Handy–Bessis bounds for the well 2x⁴ − 0.5x³ − 8x

A particle on the whole line has H = ½p² + V, with V = 2x⁴ − 0.5x³ − 8x and ħ = m = 1. Bound the lowest level, E₀.

Bounds, including derived ones, are rounded outwards (lower ones down, upper ones up). Widths come from the printed numbers.

The lowest state has no node, so μₜ = ∫xᵗψ dx are the moments of a positive measure. For a test function h, (H − E)h = R with
  R = −0.5h″ + (2x⁴ − 0.5x³ − 8x − E)h.
At E = E₀, ∫Rψ dx = 0. Taking h = xᵗ gives
  2μₜ₊₄ − 0.5μₜ₊₃ − 8μₜ₊₁ − Eμₜ − 0.5t(t − 1)μₜ₋₂ = 0
With μ₀ = 1, in terms of E, μ₁, μ₂ and μ₃,
  μ₄ = 0.5E + 4μ₁ + 0.25μ₃
  μ₅ = (2E + 16μ₁ + 8Eμ₁ + 64μ₂ + μ₃)/16
  μ₆ = (32 + 2E + 16μ₁ + 8Eμ₁ + 64μ₂ + 32Eμ₂ + 257μ₃)/64
  μ₇ = (32 + 514E + 4496μ₁ + 8Eμ₁ + 64μ₂ + 32Eμ₂ + 513μ₃ + 128Eμ₃)/256

Their Hankel matrix must be positive. For instance,
  μ₂μ₄ − μ₃² = 0.5Eμ₂ + 4μ₁μ₂ + 0.25μ₂μ₃ − μ₃² ≥ 0
  μ₄μ₆ − μ₅² = (8E + 64μ₁ − 2E²μ₁ − 16Eμ₂ + 8E²μ₂ + 4μ₃ + 64Eμ₃ − 16Eμ₁² − 8E²μ₁² − 128μ₁μ₂ − 64Eμ₁μ₂ + 512μ₁μ₃ − Eμ₁μ₃ − 512μ₂² − 8μ₂μ₃ + 4Eμ₂μ₃ + 32μ₃²)/32 ≥ 0
Where that fails, some h has R > 0, which the integral above forbids at E₀. At E = −5.6,
  h = x⁴ − 4x³ + 4x² + 1
  h″ = 12x² − 24x + 8
  R = 2x⁸ − 8.5x⁷ + 10x⁶ − 10x⁵ + 39.6x⁴ − 54.9x³ + 16.4x² + 4x + 1.6
R is positive, with minimum 0.076 at x ≈ 1.08. As h > 0 too, the local energy E + R/h exceeds E, and E₀ > −5.6 (Barta).
At E = −3.4,
  h = x⁸ − 10x⁶ − 10x⁵ + 70x⁴ − 30x³ − 30x² − 27x + 3
  h″ = 56x⁶ − 300x⁴ − 200x³ + 840x² − 180x − 60
  R = 2x¹² − 0.5x¹¹ − 20x¹⁰ − 23x⁹ + 148.4x⁸ − 15x⁷ − 27x⁶ − 633x⁵ + 647.5x⁴ + 236.5x³ − 306x² − 25.8x + 40.2
R is positive, with minimum 0.29 at x ≈ 0.554. Here h changes sign at x ≈ 0.0993 and 1.85. Kept only where h < 0, so that hR < 0, the test function is a trial state of energy below E, so E₀ < −3.4.
The table has the best bounds found as more moments are used, each with an exactly checked h. Diagonalization guides the search for E. The interval's width is relative to the first excitation energy, E₁ − E₀ ≈ 4.33.

moments up to | matrix size | E₀ | width | seconds
x⁴ | 3 | ≥ −6.6 | — | 0.01
x⁶ | 4 | ≥ −6.6 | — | 0.02
x⁸ | 5 | ≥ −5.2 | — | 0.02
x¹⁰ | 6 | [−5.0, −2.5] | 0.58 | 0.03
x¹² | 7 | [−4.62, −3.6] | 0.24 | 0.04
x¹⁴ | 8 | [−4.32, −3.86] | 0.11 | 0.04
x¹⁶ | 9 | [−4.31, −4.13] | 0.042 | 0.05
x²⁰ | 11 | [−4.202, −4.171] | 0.0072 | 0.07
x²⁴ | 13 | [−4.1865, −4.1819] | 0.0011 | 0.1
x²⁸ | 15 | [−4.18533, −4.18466] | 1.5×10⁻⁴ | 0.1
x³² | 17 | [−4.18517, −4.185067] | 2.4×10⁻⁵ | 0.2
x⁴⁰ | 21 | [−4.1851021, −4.1851003] | 4.2×10⁻⁷ | 0.4

Any positive factor may multiply both the measure and the test function, which changes the recursion. With moments up to x¹⁶, and factors scaled to the diagonalized state's size:

factor | E₀ | width
exp(−0.1x²) | [−4.28, −4.140] | 0.032
exp(−0.2x²) | [−4.26, −4.141] | 0.027
exp(−0.6x²) | [−4.197, −4.149] | 0.011

With the factor exp(−0.6x²),
  R = −0.5h″ + 1.2xh′ + (2x⁴ − 0.5x³ − 0.72x² − 8x + 0.6 − E)h
  2μₜ₊₄ − 0.5μₜ₊₃ − 0.72μₜ₊₂ − 8μₜ₊₁ + [0.6(2t + 1) − E]μₜ − 0.5t(t − 1)μₜ₋₂ = 0
At E = −4.6,
  h = x⁶ − 3x⁵ + 3x³ + 2x² + 0.7x + 0.7
  h′ = 6x⁵ − 15x⁴ + 9x² + 4x + 0.7
  h″ = 30x⁴ − 60x³ + 18x + 4
  R = 2x¹⁰ − 6.5x⁹ + 0.78x⁸ + 0.16x⁷ + 38.9x⁶ − 35.36x⁵ − 39.39x⁴ + 39.546x³ + 9.096x² − 10.12x + 1.64
R is positive, with minimum 0.10 at x ≈ 0.277. Also h > 0, so E₀ > −4.6.
At E = −3.9,
  h = x⁸ − 6x⁷ + 10x⁶ − x⁵ − 3x⁴ − 4x³ − 1.5x² − 4x − 0.1
  h′ = 8x⁷ − 42x⁶ + 60x⁵ − 5x⁴ − 12x³ − 12x² − 3x − 4
  h″ = 56x⁶ − 252x⁵ + 300x⁴ − 20x³ − 36x² − 24x − 3
  R = 2x¹² − 12.5x¹¹ + 22.28x¹⁰ − 10.68x⁹ + 49.4x⁸ − 163.18x⁷ + 98.16x⁶ + 135.13x⁵ − 143.02x⁴ − 7.47x³ + 39.722x² − 10x + 1.05
R is positive, with minimum 0.16 at x ≈ 0.783. Here h changes sign at x ≈ −0.0252 and 1.92, so E₀ < −3.9.

moments up to | E₀ with this factor | width | seconds
x⁴ | ≥ −6.9 | — | 0.01
x⁶ | [−5.5, 3.4] | 2.1 | 0.02
x⁸ | [−5.4, −3.2] | 0.51 | 0.03
x¹⁰ | [−4.46, −3.2] | 0.29 | 0.03
x¹² | [−4.36, −3.98] | 0.088 | 0.04
x¹⁴ | [−4.28, −4.140] | 0.032 | 0.04
x¹⁶ | [−4.197, −4.149] | 0.011 | 0.05
x²⁰ | [−4.1881, −4.1826] | 0.0013 | 0.07
x²⁴ | [−4.18555, −4.18496] | 1.4×10⁻⁴ | 0.09
x²⁸ | [−4.185127, −4.185063] | 1.5×10⁻⁵ | 0.1
x³² | [−4.1851030, −4.1850964] | 1.5×10⁻⁶ | 0.2
x⁴⁰ | [−4.18510130, −4.18510122] | 1.8×10⁻⁸ | 0.4

E₀ is concave in the coefficient of x³ in V, with slope ⟨x³⟩. The same method gives E₀ ≥ −4.3066345 at −0.6 and E₀ ≥ −4.0679406 at −0.4. The chords to E₀ ≤ −4.18510122 at −0.5 put ⟨x³⟩ in [1.171, 1.216], and diagonalization gives 1.193.

Let E* be the lowest level for V = 2x⁴ − 0.5x³ − 4x. With test functions exp(−0.6x²) h,
  R = −0.5h″ + 1.2xh′ + (2x⁴ − 0.5x³ − 0.72x² − 4x + 0.6 − E)h
  2μₜ₊₄ − 0.5μₜ₊₃ − 0.72μₜ₊₂ − 4μₜ₊₁ + [0.6(2t + 1) − E]μₜ − 0.5t(t − 1)μₜ₋₂ = 0
  μ₄ = −0.3 + 0.5E + 2μ₁ + 0.36μ₂ + 0.25μ₃
  μ₅ = (−30 + 50E − 160μ₁ + 200Eμ₁ + 836μ₂ + 169μ₃)/400
  μ₆ = (14930 + 8450E + 24800μ₁ + 5000Eμ₁ − 33916μ₂ + 20000Eμ₂ + 87825μ₃)/40000
At E = −1.1,
  h = x⁶ − 2x⁵ − 2x⁴ + x³ + 4x² + 4x + 2.7
  h′ = 6x⁵ − 10x⁴ − 8x³ + 3x² + 8x + 4
  h″ = 30x⁴ − 40x³ − 24x² + 6x + 8
  R = 2x¹⁰ − 4.5x⁹ − 3.72x⁸ + 0.44x⁷ + 25.84x⁶ − 2.12x⁵ − 31.48x⁴ + 5.07x³ + 10.456x² − 2.2x + 0.59
R is positive, with minimum 0.16 at x ≈ 0.912. Also h > 0, so E* > −1.1.
At E = 0,
  h = x⁴ + x³ − 1.6x² − 3x − 1
  h′ = 4x³ + 3x² − 3.2x − 3
  h″ = 12x² + 6x − 3.2
  R = 2x⁸ + 1.5x⁷ − 4.42x⁶ − 9.92x⁵ + 2.052x⁴ + 13.26x³ + 1.92x² − 4.4x + 1
R is positive, with minimum 0.20 at x ≈ 0.296. Here h changes sign at x ≈ −0.469 and 1.55, so E* < 0.
Moments up to x⁴⁰ put E* in [−0.84392569, −0.84392565], and E* − E₀ in [3.34117553, 3.34117565].